Ground-state energy in 3 dimensions of matter with the exponential repulsion exp(−2r)

Identical classical particles lie in 3 dimensions at mean density 1, with the pair energy v(r) = exp(−2r). Bound e₀, the infimum of the energy per particle e over all periodic configurations, with any cell and any number of particles in it.

Bounds are rounded outwards (lower ones down, upper ones up). Gaps come from the printed bounds, and shares of the slack are rounded so that they add up.

The potential is a mixture of Gaussians, v = ∫ exp(−τr²) dμ with dμ = exp(−1/τ) dτ/√(πτ³). Each is positive and has a positive transform, so it contributes at least the larger of 0 and [(π/τ)^(3/2) − 1]/2. So split v at τ = π into the narrow part s and the wide part w, with ŵ(k) = ∫₀^π (π/τ)^(3/2) exp(−π²k²/τ) dμ. Poisson summation gives
e = b + ½ Σ n s(r) + ½ Σ m ŵ(k),
where n is the mean number of partners at distance r, m ≥ 0 is the Bragg intensity at |k| > 0 (1 for each reciprocal vector of a lattice), and transforms use exp(−2πik·x). Both sums are nonnegative, as in Onsager's argument, so e₀ ≥ b = [ŵ(0) − w(0)]/2 ≈ (3.0125007 − 0.4249375)/2, which rounds down to 1.2937816.

Crystals, with both sums taken over all shells and their tails bounded:
crystal | first two r (n) | ½ Σ n s | first two k (m) | ½ Σ m ŵ | e, at most
bcc | 1.091 (8), 1.26 (6) | 0.005396 | 1.122 (12), 1.587 (6) | 0.007691 | 1.306869
fcc | 1.122 (12), 1.587 (6) | 0.005337 | 1.091 (8), 1.26 (6) | 0.007824 | 1.306943
ideal hcp | 1.122 (12), 1.587 (6) | 0.0053375 | 1.029 (1.5), 1.091 (2) | 0.0078421 | 1.306962
A15 | 1 (1.5), 1.118 (6) | 0.0056475 | 1 (1.5), 1.118 (6) | 0.0082729 | 1.307702
simple cubic | 1 (6), 1.414 (12) | 0.007577 | 1 (6), 1.414 (12) | 0.011644 | 1.313003
diamond | 0.866 (4), 1.414 (12) | 0.013511 | 0.866 (4), 1.414 (12) | 0.023029 | 1.330322

The sums can't both be small. For any radial Schwartz function g, Σ n g(r) − Σ m ĝ(k) = ĝ(0) − g(0), so g ≤ s and ĝ ≥ −ŵ give Cohn and Kumar's bound e₀ ≥ b + [ĝ(0) − g(0)]/2. One shell, the same in r and k, satisfies this identity for every cubic in x = πr² times e⁻ˣ if 8x² − 42x + 35 = 0 and n = m = eˣ/((4/3)x − 1). The larger root is x = 4.211, so r = 1.1578 and n = 14.61. A cubic can thus gain at most (14.61/2)(0.0006531 + 0.0009255), which rounds up to 0.0116. With x = πr² and y = πk², the transform takes x, x², x³ times e⁻ˣ to 1.5 − y, 3.75 − 5y + y², 13.125 − 26.25y + 10.5y² − y³ times e⁻ʸ. So
g = (−0.0252 + 0.005x + 0.0111x² − 0.002x³) e⁻ˣ has
ĝ = (−0.002325 − 0.008y − 0.0099y² + 0.002y³) e⁻ʸ.
Interval arithmetic proves both inequalities for this pair, which gains 0.0114375: e₀ ≥ 1.3052.

Optimized polynomials, verified in the same way. Gaps are relative to the correlation energy, 0.2639, by which the upper bound undercuts the 1.5708 of uncorrelated particles. The shells (uncertified) are the first with a weight over 0.001 in the relaxed optimum, the cheapest n, m ≥ 0 that obey Poisson's formula to that degree. No configuration need have them.
degree | r (n) | k (m) | lower bound | gap | seconds
3 | 1.158 (14.6) | 1.158 (14.6) | 1.30531 | 0.59% | 0.1
7 | 1.144 (13.5), 1.918 (33.5) | 1.144 (13.5), 1.918 (33.5) | 1.305905 | 0.37% | 0.2
11 | 1.142 (13.4), 1.886 (27.8) | 1.142 (13.4), 1.886 (27.8) | 1.305954 | 0.35% | 0.3
19 | 1.142 (13.4), 1.871 (25) | 1.142 (13.4), 1.871 (25) | 1.305971 | 0.34% | 0.4
31 | 1.142 (13.4), 1.871 (24.9) | 1.142 (13.4), 1.871 (24.9) | 1.305972 | 0.34% | 0.5
So 1.305972 ≤ e₀ ≤ 1.306869.

On the bcc crystal, the slack n (s − g)/2 or m (ŵ + ĝ)/2 of the last g is shared as 25.1% at r = 1.091, 37.2% at r = 1.26, 2.5% at r = 1.782, 5.6% at k = 1.122, 26.6% at k = 1.587, 1.0% at k = 1.944 and 2.0% farther out.

With the g of degree 31, Σ n (s − g) is at most twice the gap of 0.000897 in any configuration at least as good as the best crystal here. For r ≤ 0.9, s − g ≥ 0.0028, so a particle averages at most 0.65 partners there, where an ideal gas has 3.1.